Temple's inequality for a quadratic-plus-quartic potential in two dimensions

(a) A particle in two dimensions has H = −∇² + V with V = r⁴/2 + r²/2 (ħ²/2m = 1). E₀ is its lowest energy. Enclose E₀ from the mean and variance of H in simple states, with a proved bound on the next level.
(b) As in (a), with V = r⁴ + r²/2.

Bounds are rounded outwards (lower ones down, upper ones up), ρ is rounded down, and energy variances are rounded up. Gaps and percentages come from the rounded numbers as printed.

(a) The ground state has no node, so work among radial states. Here ∇²ψ = ψ″ + ψ′/r, with weight r.

Let E₁ be the next level in this sector. The harmonic potential V₀ = 9r²/4 has levels eₙ = (3/2)(4n + 2). Since
  V − V₀ + 49/32 = r⁴/2 − 7r²/4 + 49/32 = (1/2)(r² − 7/4)² ≥ 0
min–max gives E₁ ≥ 9 − 49/32 = 239/32.

If E₁ ≥ ρ, then (H − E₀)(H − ρ) ≥ 0, so a state of mean energy η < ρ and variance σ² gives Temple's bounds η − σ²/(ρ − η) ≤ E₀ ≤ η. Take ρ = 22/3.

For ψ = φ = e^(−3r²/4), (H − 3)ψ = (r⁴/2 − 7r²/4)φ. Averaging over the normalized φ², ⟨rⁿ⁺²⟩/⟨rⁿ⟩ = (n + 2)/3, so ⟨r²⟩ = 2/3, ⟨r⁴⟩ = 8/9, ⟨r⁶⟩ = 16/9 and ⟨r⁸⟩ = 128/27. Then
  (ψ, (H − 3)ψ) = ⟨r⁴/2 − 7r²/4⟩ = 4/9 − 7/6 = −13/18
  ‖(H − 3)ψ‖² = ⟨r⁸/4 − 7r⁶/4 + 49r⁴/16⟩ = 32/27 − 28/9 + 49/18 = 43/54
so η = 3 − 13/18 = 41/18 and σ² = 43/54 − (13/18)² = 89/324. Thus E₀ ≥ 41/18 − (89/324)/(22/3 − 41/18) = 607/273 > 2.2234.

For ψ = (1 + r²/2)φ with φ = e^(−r²), (H − 2)ψ = (r⁶/4 − 5r⁴/4 + 3r²/2)φ. Averaging over the normalized φ², ⟨rⁿ⁺²⟩/⟨rⁿ⟩ = (n + 2)/4, so ⟨r²⟩ = 1/2, ⟨r⁴⟩ = 1/2, ⟨r⁶⟩ = 3/4, ⟨r⁸⟩ = 3/2, ⟨r¹⁰⟩ = 15/4 and ⟨r¹²⟩ = 45/4. Then
  ‖ψ‖² = ⟨r⁴/4 + r² + 1⟩ = 1/8 + 1/2 + 1 = 13/8
  (ψ, (H − 2)ψ) = ⟨r⁸/8 − 3r⁶/8 − r⁴/2 + 3r²/2⟩ = 3/16 − 9/32 − 1/4 + 3/4 = 13/32
  ‖(H − 2)ψ‖² = ⟨r¹²/16 − 5r¹⁰/8 + 37r⁸/16 − 15r⁶/4 + 9r⁴/4⟩ = 45/64 − 75/32 + 111/32 − 45/16 + 9/8 = 9/64
so η = 2 + (13/32)/(13/8) = 9/4 and σ² = (9/64)/(13/8) − (1/4)² = 5/208. Thus E₀ ≥ 9/4 − (5/208)/(22/3 − 9/4) = 3561/1586 > 2.2452.

So 2.2452 ≤ E₀ ≤ 2.2500, a gap of 0.21% of the zero-point energy. Numerically (uncertified) E₀ ≈ 2.24889. On the same scale the lower bounds 2.2234 and 2.2452 miss it by 1.1% and 0.16%, and the upper bounds 2.2778 and 2.2500 by 1.3% and 0.049%. Weinstein's η − σ, which is first order in σ, gives only E₀ ≥ 2.0949 for the last state.

(b) The harmonic potential V₀ = 4r² has levels eₙ = 2(4n + 2). Since
  V − V₀ + 25/8 = r⁴ − 7r²/2 + 25/8 = (r² − 7/4)² + 1/16 ≥ 0
min–max gives E₁ ≥ 12 − 25/8 = 71/8.

Take ρ = 71/8.

For ψ = φ = e^(−5r²/6), (H − 10/3)ψ = (r⁴ − 41r²/18)φ. Averaging over the normalized φ², ⟨rⁿ⁺²⟩/⟨rⁿ⟩ = 3(n + 2)/10, so ⟨r²⟩ = 3/5, ⟨r⁴⟩ = 18/25, ⟨r⁶⟩ = 162/125 and ⟨r⁸⟩ = 1944/625. Then
  (ψ, (H − 10/3)ψ) = ⟨r⁴ − 41r²/18⟩ = 18/25 − 41/30 = −97/150
  ‖(H − 10/3)ψ‖² = ⟨r⁸ − 41r⁶/9 + 1681r⁴/324⟩ = 1944/625 − 738/125 + 1681/450 = 10597/11250
so η = 10/3 − 97/150 = 403/150 and σ² = 10597/11250 − (97/150)² = 2357/4500. Thus E₀ ≥ 403/150 − (2357/4500)/(71/8 − 403/150) > 2.60202.

For ψ = (1 + 5r²/8)φ with φ = e^(−5r²/4), (H − 3)ψ = (5r⁶/8 − 83r⁴/32 + 7r²/4 − 1/2)φ. Averaging over the normalized φ², ⟨rⁿ⁺²⟩/⟨rⁿ⟩ = (n + 2)/5, so ⟨r²⟩ = 2/5, ⟨r⁴⟩ = 8/25, ⟨r⁶⟩ = 48/125, ⟨r⁸⟩ = 384/625, ⟨r¹⁰⟩ = 768/625 and ⟨r¹²⟩ = 9216/3125. Then
  ‖ψ‖² = ⟨25r⁴/64 + 5r²/4 + 1⟩ = 1/8 + 1/2 + 1 = 13/8
  (ψ, (H − 3)ψ) = ⟨25r⁸/64 − 255r⁶/256 − 3r⁴/2 + 23r²/16 − 1/2⟩ = 6/25 − 153/400 − 12/25 + 23/40 − 1/2 = −219/400
  ‖(H − 3)ψ‖² = ⟨25r¹²/64 − 415r¹⁰/128 + 9129r⁸/1024 − 621r⁶/64 + 181r⁴/32 − 7r²/4 + 1/4⟩ = 144/125 − 498/125 + 27387/5000 − 1863/500 + 181/100 − 7/10 + 1/4 = 1397/5000
so η = 3 + (−219/400)/(13/8) = 1731/650 and σ² = (1397/5000)/(13/8) − (219/650)² < 0.0585. Thus E₀ ≥ 1731/650 − 0.0585/(71/8 − 1731/650) > 2.65365.

For ψ = (1 + 4r²/5 + 7r⁴/20)φ with φ = e^(−3r²/2), (H − 3)ψ = (7r⁸/20 − 87r⁶/40 + 73r⁴/20 − 21r²/10 − 1/5)φ. Averaging over the normalized φ², ⟨rⁿ⁺²⟩/⟨rⁿ⟩ = (n + 2)/6, so ⟨r²⟩ = 1/3, ⟨r⁴⟩ = 2/9, ⟨r⁶⟩ = 2/9, ⟨r⁸⟩ = 8/27, ⟨r¹⁰⟩ = 40/81, ⟨r¹²⟩ = 80/81, ⟨r¹⁴⟩ = 560/243 and ⟨r¹⁶⟩ = 4480/729. Then
  ‖ψ‖² = ⟨49r⁸/400 + 14r⁶/25 + 67r⁴/50 + 8r²/5 + 1⟩ = 49/1350 + 28/225 + 67/225 + 8/15 + 1 = 2689/1350
  (ψ, (H − 3)ψ) = ⟨49r¹²/400 − 77r¹⁰/160 − 9r⁸/80 + r⁶/100 + 19r⁴/10 − 113r²/50 − 1/5⟩ = 49/405 − 77/324 − 1/30 + 1/450 + 19/45 − 113/150 − 1/5 = −611/900
  ‖(H − 3)ψ‖² = ⟨49r¹⁶/400 − 609r¹⁴/400 + 11657r¹²/1600 − 6939r¹⁰/400 + 8927r⁸/400 − 723r⁶/50 + 59r⁴/20 + 21r²/25 + 1/25⟩ = 2744/3645 − 1421/405 + 11657/1620 − 257/30 + 8927/1350 − 241/75 + 59/90 + 7/25 + 1/25 = 18079/72900
so η = 3 + (−611/900)/(2689/1350) = 14301/5378 and σ² = (18079/72900)/(2689/1350) − (1833/5378)² < 0.00834. Thus E₀ ≥ 14301/5378 − 0.00834/(71/8 − 14301/5378) > 2.65782.

So 2.65782 ≤ E₀ ≤ 2.65917, a gap of 0.051% of the zero-point energy. Numerically (uncertified) E₀ ≈ 2.658900. On the same scale the lower bounds 2.60202, 2.65365 and 2.65782 miss it by 2.1%, 0.20% and 0.041%, and the upper bounds 2.68667, 2.66308 and 2.65917 by 1.0%, 0.16% and 0.010%. Weinstein's η − σ, which is first order in σ, gives only E₀ ≥ 2.56784 for the last state.